Casimir inequalities for a spin-(½, 5/2) Heisenberg strip with two sites and two triangles per cell

Each cell n ∈ ℤ has spins aₙ and bₙ of lengths ½ and 5/2 (ħ = 1), and

H = Σₙ [aₙ·bₙ + aₙ·aₙ₊₁ + aₙ·bₙ₊₁ + bₙ·aₙ₊₁].

Bound the ground-state energy per cell, e, in exact rationals by adding angular momenta.

Bounds and percentage ranges are rounded outwards (lower ends down, upper ends up), but a fraction's decimal after ≈ is rounded to the nearest. The gap and percentages come from the printed bounds.

Averaged over n, let x = ⟨aₙ·bₙ⟩, y = ⟨aₙ·aₙ₊₁⟩ and z = ⟨aₙ·bₙ₊₁ + bₙ·aₙ₊₁⟩/2, so that e = x + y + 2z. A block here is two groups of spins, with one coupling inside each and one between them. The pairs in a group of total length A add up to [A(A + 1) − Σs(s + 1)]/2, and groups of lengths A ≥ B have a scalar product in [−B(A + 1), AB]. A block's lowest level, averaged over its images under the lattice's symmetries, is a linear inequality on the means, and a linear program combines these.

Single bonds give x ≥ −7/4, y ≥ −3/4 and z ≥ −7/4, so e ≥ −7/4 − 3/4 − 7/2 = −6.

Blocks of three spins:
- With a₁ + a₂ of length 0 or 1, 2 b₁·(a₁ + a₂) + 7 a₁·a₂ is at least 0 − 21/4 = −21/4 or −7 + 7/4 = −21/4, so 2x + 7y + 2z ≥ −21/4 (the last optimum had −49/4).
- a₂·(b₁ + b₂) ≥ −½×(5 + 1), so x + z ≥ −3 (was −7/2).
- a₂·(b₁ + b₃) ≥ −½×(5 + 1), so z ≥ −3/2 (was −7/4).
Then e = (1/7)(2x + 7y + 2z) + (5/7)(x + z) + z ≥ −3/4 − 15/7 − 3/2 = −123/28 ≈ −4.3929. An optimal point is x = −3/2, y = 3/28, z = −3/2.

Blocks of four spins:
- With a₁ + a₂ of length 0 or 1, (a₁ + a₂)·(b₁ + b₂) + 6 a₁·a₂ is at least 0 − 9/2 = −9/2 or −6 + 3/2 = −9/2, so x + 3y + z ≥ −9/4 (was −75/28).
- a₂·(b₁ + b₂ + b₃) ≥ −½×(15/2 + 1), so x + 2z ≥ −17/4 (was −9/2).
Then e = (1/3)(x + 3y + z) + (2/3)(x + 2z) + (1/3)z ≥ −3/4 − 17/6 − 1/2 = −49/12 ≈ −4.0833. An optimal point is x = −5/4, y = 1/6, z = −3/2. Such blocks of five or six gain nothing in x, y and z alone.

Bring in the uncoupled p = ⟨bₙ·bₙ₊₁⟩, q = ⟨aₙ·bₙ₊₂ + bₙ·aₙ₊₂⟩/2 and r = ⟨bₙ·bₙ₊₂⟩, which must cancel in the end:
- With b₁ + b₂ + a₃ + b₃ of length 0, 1, 2, 3, 4, 5, 6, 7 or 8, 16 a₂·(b₁ + b₂ + a₃ + b₃) + b₁·b₂ + b₁·a₃ + b₁·b₃ + b₂·a₃ + b₂·b₃ + a₃·b₃ is at least −27/2, −57/2, −69/2, −79/2, −87/2, −93/2, −97/2, −99/2 or −99/2, so 17x + 16y + 33z + 2p + q + r ≥ −99/2.
- With a₂ + a₃ of length 0 or 1, (a₂ + a₃)·(b₁ + b₂ + b₃ + b₄) + 11 a₂·a₃ is at least 0 − 33/4 = −33/4 or −11 + 11/4 = −33/4, so 2x + 11y + 4z + 2q ≥ −33/4.
- With b₂ + a₃ + b₃ of length ½, 3/2, 5/2, 7/2, 9/2 or 11/2, −11 b₁·(b₂ + a₃ + b₃) + 5 (b₂·a₃ + b₂·b₃ + a₃·b₃) is at least −115/2, −155/2, −185/2, −205/2, −215/2 or −215/2, so 5x + 5z − 6p − 11q − 11r ≥ −215/2.
- With b₁ + b₂ + b₃ of length ½, 3/2, 5/2, 7/2, 9/2, 11/2, 13/2 or 15/2, 15 a₂·(b₁ + b₂ + b₃) + b₁·b₂ + b₁·b₃ + b₂·b₃ is at least −24, −30, −35, −39, −42, −44, −45 or −45, so 15x + 30z + 2p + r ≥ −45.
- With b₁ + b₃ of length 0, 1, 2, 3, 4 or 5, 10 a₂·(b₁ + b₃) + b₁·b₃ is at least −35/4, −71/4, −83/4, −91/4, −95/4 or −95/4, so 20z + r ≥ −95/4.
- With b₁ + b₃ of length 0, 1, 2, 3, 4 or 5, −2 b₂·(b₁ + b₃) + b₁·b₃ is at least −35/4, −51/4, −63/4, −71/4, −75/4 or −75/4, so −4p + r ≥ −75/4.
Then e = (39/712)(17x + 16y + 33z + 2p + q + r) + (1/89)(2x + 11y + 4z + 2q) + (5/712)(5x + 5z − 6p − 11q − 11r) + (1/1335)(15x + 30z + 2p + r) + (2/445)(20z + r) + (23/1335)(−4p + r) ≥ −3861/1424 − 33/356 − 1075/1424 − 3/89 − 19/178 − 115/356 = −358/89 ≈ −4.0225. An optimal point is x = −5/4, y = 161/712, z = −2135/1424, p = 8895/1424, q = −1595/1424, r = 555/89.

All two-group blocks of up to six among seven consecutive spins (ordered a₁, b₁, a₂, …), with 10 unknowns, give e ≥ −4.0193 from 9 inequalities, a separate certificate that is not printed. The uncoupled p, q and r were picked with hindsight, by trying subsets of the means in this program's certificate.

From above, take products of blocks in which two groups at full length are coupled to their least total spin. The projection theorem gives the moments, and a bond between blocks has their product. Periods of 1, 2, 3 and 4 cells were searched.
- Single spins, repeated every cell: point a₁ up and b₁ down. Then x = −5/4, y = 1/4 and z = −5/4, so e ≤ −7/2 = −3.5.
- Pairs: nothing lower was found.
- Up to four spins, repeated every two cells: couple b₁ + b₂ (spin 5) with a₁ + a₂ (spin 1) to total spin 4, pointing up, so that, for example, ⟨a₁·b₁⟩ = −3/2, ⟨bᶻ₁⟩ = 12/5 and ⟨aᶻ₁⟩ = −2/5. Then x = −3/2, y = (1/4 + 4/25)/2 = 41/200 and z = (−2×3/2 − 2×24/25)/4 = −123/100, so e ≤ −751/200 = −3.755.

Numerically, locally translation-invariant density matrices on 7 spins certify e ≥ −4.006 (1 s for the best cluster tried), and a matrix-product state of bond dimension 32 certifies e ≤ −3.992 (0.7 s). The gap between the rational bounds −4.0193 (from all two-group blocks) and −751/200 is 0.264, about 6.6% of |e| ≈ 3.992. By the numerical bounds, the rational lower bound's own error is 5 to 11% of that gap.

The matrix-product state has x = −1.4021, y = 0.2295, z = −1.4099, p = 6.1458, q = −1.0785 and r = 6.0492 (uncertified). Its excess over −358/89, which includes its own error, is the sum of each inequality's slack times its multiplier:

inequality | slack | multiplier | product
17x + 16y + 33z + 2p + q + r ≥ −99/2 | 0.0719 | 39/712 | 0.0039
2x + 11y + 4z + 2q ≥ −33/4 | 0.1737 | 1/89 | 0.0020
5x + 5z − 6p − 11q − 11r ≥ −215/2 | 1.8875 | 5/712 | 0.0133
15x + 30z + 2p + r ≥ −45 | 0.0123 | 1/1335 | 0.00001
20z + r ≥ −95/4 | 1.6012 | 2/445 | 0.0072
−4p + r ≥ −75/4 | 0.2160 | 23/1335 | 0.0037

These products, from the rounded means, add up to 0.03011.

With coupling J on the z bonds, e = x + y + 2Jz. Keep to coupled pairs. Other blocks then matter too:
- a₁·(b₁ + a₂) ≥ −½×(3 + 1), so x + y ≥ −2.
- With b₁ + a₂ of length 2 or 3, 6 a₁·(b₁ + a₂) + b₁·a₂ is at least −9 − 7/4 = −43/4 or −12 + 5/4 = −43/4, so 6x + 6y + z ≥ −43/4.

J | optimal x, y, z | e ≥
0 to 1/12 | −7/4, −1/4, 5/4 | −2 + (5/2)J
1/12 to 1/6 | −7/4, 1/12, −3/4 | −5/3 − (3/2)J
1/6 to 5/6 | −7/4, 1/4, −5/4 | −3/2 − (5/2)J
5/6 to 4 | −5/4, 1/6, −3/2 | −13/12 − 3J